An electron in a hard sphere with a field gradient and a magnetic field

In atomic units and without spin, H = ½(p + A)² − 20(2z² − x² − y²), with A = 4(−y, x, 0), in the continuum ball r < 1, with ψ = 0 at its wall. Enclose E, the lowest level with L_z = −1 and even parity in z. Levels are counted within that sector.

Bounds are rounded outwards (lower ones and floors down, upper ones up). Gaps come from the printed numbers.

Split off U = −20(2z² − x² − y²) + 8(x² + y²), which is at least −40 in the ball. The rest, including 4L_z, separates, and local energies bound its first levels:
level | orbital | at least | with U = −40
1 | 2p | 6.09 | −33.91
2 | 4f | 20.41 | −19.59
3 | 3p | 25.83 | −14.17
4 | 6h | 39.76 | −0.24
5 | 5f | 50.25 | 10.25
6 | 4p | 55.44 | 15.44
7 | 8k | 63.94 | 23.94

Try f = r(1 − r)Y(1, −1), where Y(ℓ, m) are normalized spherical harmonics with Condon–Shortley signs.
  (2z² − x² − y²)Y(1, −1) = r²[−(2/5)Y(1, −1) + (6√14/35)Y(3, −1)], and ⟨r²⟩ = 5/12.
  (x² + y²)Y(1, −1) = r²[(4/5)Y(1, −1) − (2√14/35)Y(3, −1)], and ⟨r²⟩ = 5/12.
With ⟨½p²⟩ = 21/2, E ≤ 10.5 − 4 + 10/3 + 8/3 ≤ 12.50, and the variance is 100.6. Temple's bound E ≥ ⟨H⟩ − variance/(ρ − ⟨H⟩) needs a floor ρ under level 2 but above ⟨H⟩, and −19.59 is too low.

To raise it, replace U by sU − 40(1 − s), so that every level rises with s. A floor ρ for one level then stays valid at larger s. There, each negative root of (H − ρ)v = μ(H − ρ)²v in a basis gives a floor ρ + 1/μ for one of the levels below (Lehmann). With 56 polynomials, and each s chosen beforehand from their Ritz values:
s | floor used | new floors, from level 1 | seconds, given the matrices
0.15 | 23.94 for level 7 | −27.17, −13.95, −7.37, 5.29, 15.97, 22.25 | 0.004
0.3 | 22.25 for level 6 | −20.58, −8.45, −0.52, 10.75, 21.62 | 0.004
0.55 | 21.62 for level 5 | −10.00, 0.58, 10.90, 19.71 | 0.004
0.7 | 19.71 for level 4 | −3.96, 6.00, 17.72 | 0.003
1 | 17.72 for level 3 | 7.24, 17.08 | 0.003
With ρ = 17.08 as the floor for level 2, the single function f gives E ≥ 12.500 − 100.6/4.58 ≥ −10. Four orthogonal functions, each normalized, do better:
function | row of H | row of H² | coefficient
r(1 − r)Y(1, −1) | 12.50, −6.70, 0, 0 | 256.82, −263.86, −127.25, 65.88 | 15
r³(1 − r)Y(3, −1) | −6.70, 21.35, 10.81, −9.84 | −263.86, 988.76, 1950.70, −723.79 | 10
r³(1 − r)(r − 3/4)Y(3, −1) | 0, 10.81, 61.30, −5.12 | −127.25, 1950.70, 7911.78, −891.34 | −2
r⁵(1 − r)Y(5, −1) | 0, −9.84, −5.12, 45.07 | 65.88, −723.79, −891.34, 3959.21 | 1
That mixture has ⟨H⟩ ≈ 2619.05/330 ≈ 7.94, ⟨H²⟩ ≈ 33781.79/330 ≈ 102.37 and variance 39.3, so 3.6 ≤ E ≤ 8.0.

Lehmann's lower bound is Temple's for the best mixture. Here it and Ritz's upper bound use polynomials in r, x, y and z that vanish at the wall, and Δ ≈ 9.84 is the distance to level 2.
degree | functions | Lehmann from 17.08 | Ritz | gap/Δ | seconds, given the matrices
2 | 1 | −10 | 13 | 2.3 | 0.004
3 | 2 | 5.4 | 11.2 | 0.59 | 0.004
4 | 4 | 5.9 | 8.7 | 0.28 | 0.004
5 | 6 | 7.19 | 8.05 | 0.087 | 0.005
6 | 9 | 7.21 | 7.49 | 0.028 | 0.004
8 | 16 | 7.244 | 7.264 | 0.0020 | 0.004
10 | 25 | 7.24458 | 7.24530 | 7.3e-5 | 0.005
12 | 36 | 7.244634 | 7.244695 | 6.2e-6 | 0.006
15 | 56 | 7.24468461 | 7.24468497 | 3.7e-8 | 0.006
The first floor, −19.59, is below E itself.

The best function has ⟨2z² − x² − y²⟩ ≈ 0.314 (f has −0.167) and ⟨x² + y²⟩ ≈ 0.185 (f has 0.333), and its largest weights are 0.64008 on Y(1, −1), 0.32629 on Y(3, −1), 0.03240 on Y(5, −1), 0.00120 on Y(7, −1) and 2.1e-5 on Y(9, −1) (uncertified).

Scaling the applied fields:
factor | steps in s | level 2's floor before | after | lower | upper
0.1 | 1 | 20.01 | 23.61 | 9.9967 | 9.9968
0.3 | 1 | 11.21 | 21.97 | 9.7788 | 9.7789
0.7 | 3 | −6.39 | 18.85 | 8.8758 | 8.8759
1 | 5 | −19.59 | 17.08 | 7.2446 | 7.2447
1.3 | 6 | −32.79 | 15.97 | 4.4917 | 4.4918